The vorticity at which a superconducting disc nucleates in a uniform field

The linearized Ginzburg–Landau operator H = (−i∇ − A)² + 4r² acts on the continuum disc r < 1, with ∂ψ/∂r = 0 at r = 1. The field is B = 14, so A_φ = 7r. Which angular factor e^(imφ) has the lowest level E, and what is E?

Bounds are rounded outwards (lower ones down, upper ones up). Gaps come from the printed numbers.

The enclosed flux is Φ = 7r² quanta, and sector m has the potential (m − Φ)²/r² + 4r². Since 0 ≤ Φ ≤ 7, any m < 0 or m > 7 has a higher potential everywhere than the nearer of those two, and can't be lowest. Put x = r² and write the radial function as r^|m| f(x). For f > 0 obeying the boundary conditions, a sector's lowest level lies within the range of Hf/f (Barta). When its numerator and denominator are expanded in x^j(1 − x)^(n − j), with n the larger degree, Hf/f is a weighted mean of the ratios of their coefficients. Numerical solutions suggest separating the sectors at 10.2.

m = 4: Hf = −4x f″ − 20f′ − (56 − 53x)f, with f′(1) = −2f(1).
  f = 86 − 283x + 483x² − 554x³ + 469x⁴ − 297x⁵ + 134x⁶ − 38x⁷ + 5x⁸, f′ = −283 + 966x − 1662x² + 1876x³ − 1485x⁴ + 804x⁵ − 266x⁶ + 40x⁷,
  Hf/f = (844 − 2778x + 4489x² − 3409x³ − 2166x⁴ + 9329x⁵ − 11541x⁶ + 7310x⁷ − 2294x⁸ + 265x⁹)/(86 − 283x + 483x² − 554x³ + 469x⁴ − 297x⁵ + 134x⁶ − 38x⁷ + 5x⁸).
The ratios are 844/86 ≈ 9.81, 4818/491 ≈ 9.81, 12649/1315 ≈ 9.62, 21126/2127 ≈ 9.93, 22425/2276 ≈ 9.85, 16363/1669 ≈ 9.80, 8378/837 ≈ 10.01, 2735/277 ≈ 9.87, 530/55 ≈ 9.64, 49/5 ≈ 9.80, all below 10.2.

m = 0: Hf = −4x f″ − 4f′ + 53x f, with f′(1) = 0.
  f = 11 − 30x + 35x² − 20x³ + 5x⁴, f′ = −30 + 70x − 60x² + 20x³,
  Hf/f = (120 + 23x − 870x² + 1535x³ − 1060x⁴ + 265x⁵)/(11 − 30x + 35x² − 20x³ + 5x⁴).
The ratios are 120/11 ≈ 10.91, 623/25 ≈ 24.92, 422/25 ≈ 16.88, 263/15 ≈ 17.53, 92/5 ≈ 18.40, 13/1 ≈ 13.00, all above 10.2.

m = 1: Hf = −4x f″ − 8f′ − (14 − 53x)f, with f′(1) = −½f(1).
  f = 24 − 73x + 103x² − 80x³ + 34x⁴ − 6x⁵, f′ = −73 + 206x − 240x² + 136x³ − 30x⁴,
  Hf/f = (248 − 178x − 1471x² + 3859x³ − 3996x⁴ + 1886x⁵ − 318x⁶)/(24 − 73x + 103x² − 80x³ + 34x⁴ − 6x⁵).
The ratios are 248/24 ≈ 10.33, 1310/71 ≈ 18.45, 1359/98 ≈ 13.87, 1155/82 ≈ 14.09, 695/42 ≈ 16.55, 185/13 ≈ 14.23, 30/2 ≈ 15.00, all above 10.2.

m = 2: Hf = −4x f″ − 12f′ − (28 − 53x)f, with f′(1) = −f(1).
  f = 13 − 42x + 68x² − 68x³ + 44x⁴ − 17x⁵ + 3x⁶, f′ = −42 + 136x − 204x² + 176x³ − 85x⁴ + 18x⁵,
  Hf/f = (140 − 311x − 50x² + 1284x³ − 2456x⁴ + 2232x⁵ − 985x⁶ + 159x⁷)/(13 − 42x + 68x² − 68x³ + 44x⁴ − 17x⁵ + 3x⁶).
The ratios are 140/13 ≈ 10.77, 669/49 ≈ 13.65, 1024/89 ≈ 11.51, 1269/97 ≈ 13.08, 860/67 ≈ 12.84, 343/30 ≈ 11.43, 111/8 ≈ 13.88, 13/1 ≈ 13.00, all above 10.2.

m = 3: Hf = −4x f″ − 16f′ − (42 − 53x)f, with f′(1) = −(3/2)f(1).
  f = 30 − 99x + 167x² − 181x³ + 135x⁴ − 68x⁵ + 21x⁶ − 3x⁷, f′ = −99 + 334x − 543x² + 540x³ − 340x⁴ + 126x⁵ − 21x⁶,
  Hf/f = (324 − 932x + 771x² + 1333x³ − 4383x⁴ + 5475x⁵ − 3646x⁶ + 1239x⁷ − 159x⁸)/(30 − 99x + 167x² − 181x³ + 135x⁴ − 68x⁵ + 21x⁶ − 3x⁷).
The ratios are 324/30 ≈ 10.80, 1660/141 ≈ 11.77, 3319/314 ≈ 10.57, 4531/422 ≈ 10.74, 3907/370 ≈ 10.56, 2217/217 ≈ 10.22, 876/83 ≈ 10.55, 199/19 ≈ 10.47, 22/2 ≈ 11.00, all above 10.2.

m = 5: Hf = −4x f″ − 24f′ − (70 − 53x)f, with f′(1) = −(5/2)f(1).
  f = 255 − 855x + 1468x² − 1686x³ + 1422x⁴ − 894x⁵ + 400x⁶ − 113x⁷ + 15x⁸, f′ = −855 + 2936x − 5058x² + 5688x³ − 4470x⁴ + 2400x⁵ − 791x⁶ + 120x⁷,
  Hf/f = (2670 − 8843x + 13781x² − 8944x³ − 10098x⁴ + 32346x⁵ − 37414x⁶ + 22870x⁷ − 7039x⁸ + 795x⁹)/(255 − 855x + 1468x² − 1686x³ + 1422x⁴ − 894x⁵ + 400x⁶ − 113x⁷ + 15x⁸).
The ratios are 2670/255 ≈ 10.47, 15187/1440 ≈ 10.55, 39157/3808 ≈ 10.28, 64199/6070 ≈ 10.58, 66851/6384 ≈ 10.47, 47441/4586 ≈ 10.34, 23517/2244 ≈ 10.48, 7481/721 ≈ 10.38, 1442/138 ≈ 10.45, 124/12 ≈ 10.33, all above 10.2.

m = 6: Hf = −4x f″ − 28f′ − (84 − 53x)f, with f′(1) = −3f(1).
  f = 27 − 91x + 148x² − 146x³ + 90x⁴ − 32x⁵ + 5x⁶, f′ = −91 + 296x − 438x² + 360x³ − 160x⁴ + 30x⁵,
  Hf/f = (280 − 397x − 1487x² + 5708x³ − 8258x⁴ + 6018x⁵ − 2116x⁶ + 265x⁷)/(27 − 91x + 148x² − 146x³ + 90x⁴ − 32x⁵ + 5x⁶).
The ratios are 280/27 ≈ 10.37, 1563/98 ≈ 15.95, 2011/169 ≈ 11.90, 2118/174 ≈ 12.17, 1564/111 ≈ 14.09, 547/44 ≈ 12.43, 121/10 ≈ 12.10, 13/1 ≈ 13.00, all above 10.2.

m = 7: Hf = −4x f″ − 32f′ − (98 − 53x)f, with f′(1) = −(7/2)f(1).
  f = 65 − 220x + 351x² − 332x³ + 192x⁴ − 63x⁵ + 9x⁶, f′ = −220 + 702x − 996x² + 768x³ − 315x⁴ + 54x⁵,
  Hf/f = (670 − 267x − 6218x² + 17347x³ − 21292x⁴ + 13542x⁵ − 4221x⁶ + 477x⁷)/(65 − 220x + 351x² − 332x³ + 192x⁴ − 63x⁵ + 9x⁶).
The ratios are 670/65 ≈ 10.31, 4423/235 ≈ 18.82, 6250/396 ≈ 15.78, 5702/398 ≈ 14.33, 4026/249 ≈ 16.17, 1633/96 ≈ 17.01, 373/21 ≈ 17.76, 38/2 ≈ 19.00, all above 10.2.

So the ground state has m = 4. Polynomials fitted to flatten Hf/f about the numerical energies, checked exactly, for it and for m = 5, which lies about 0.596 higher:
degree | E ≥ | E ≤ | m = 5 level ≥ | ≤ | E's gap/splitting | seconds
3 | −8 | 18 | −12 | 20 | 44 | 0.01
4 | 5.7 | 12.7 | 5.4 | 13.9 | 12 | 0.02
6 | 9.70 | 9.94 | 10.27 | 10.56 | 0.40 | 0.02
8 | 9.8204 | 9.8244 | 10.4158 | 10.4206 | 0.0067 | 0.03
11 | 9.8224184 | 9.8224220 | 10.4182115 | 10.4182159 | 6.0e-6 | 0.04

The candidate sectors' lowest levels are about 14.381 (m = 0), 13.976 (m = 1), 12.458 (m = 2), 10.709 (m = 3), 9.822 (m = 4), 10.418 (m = 5), 12.790 (m = 6) and 17.082 (m = 7). The commutator bound H ≥ B + 4r² would claim 14, which is false here: it omits a boundary term.

The lowest sector as B is scaled:
factor | m | lower | upper
0.3 | 0 | 3.8172 | 3.8173
0.55 | 2 | 6.1145 | 6.1146
0.85 | 3 | 8.6243 | 8.6244
1 | 4 | 9.8224 | 9.8225
1.1 | 5 | 10.7014 | 10.7015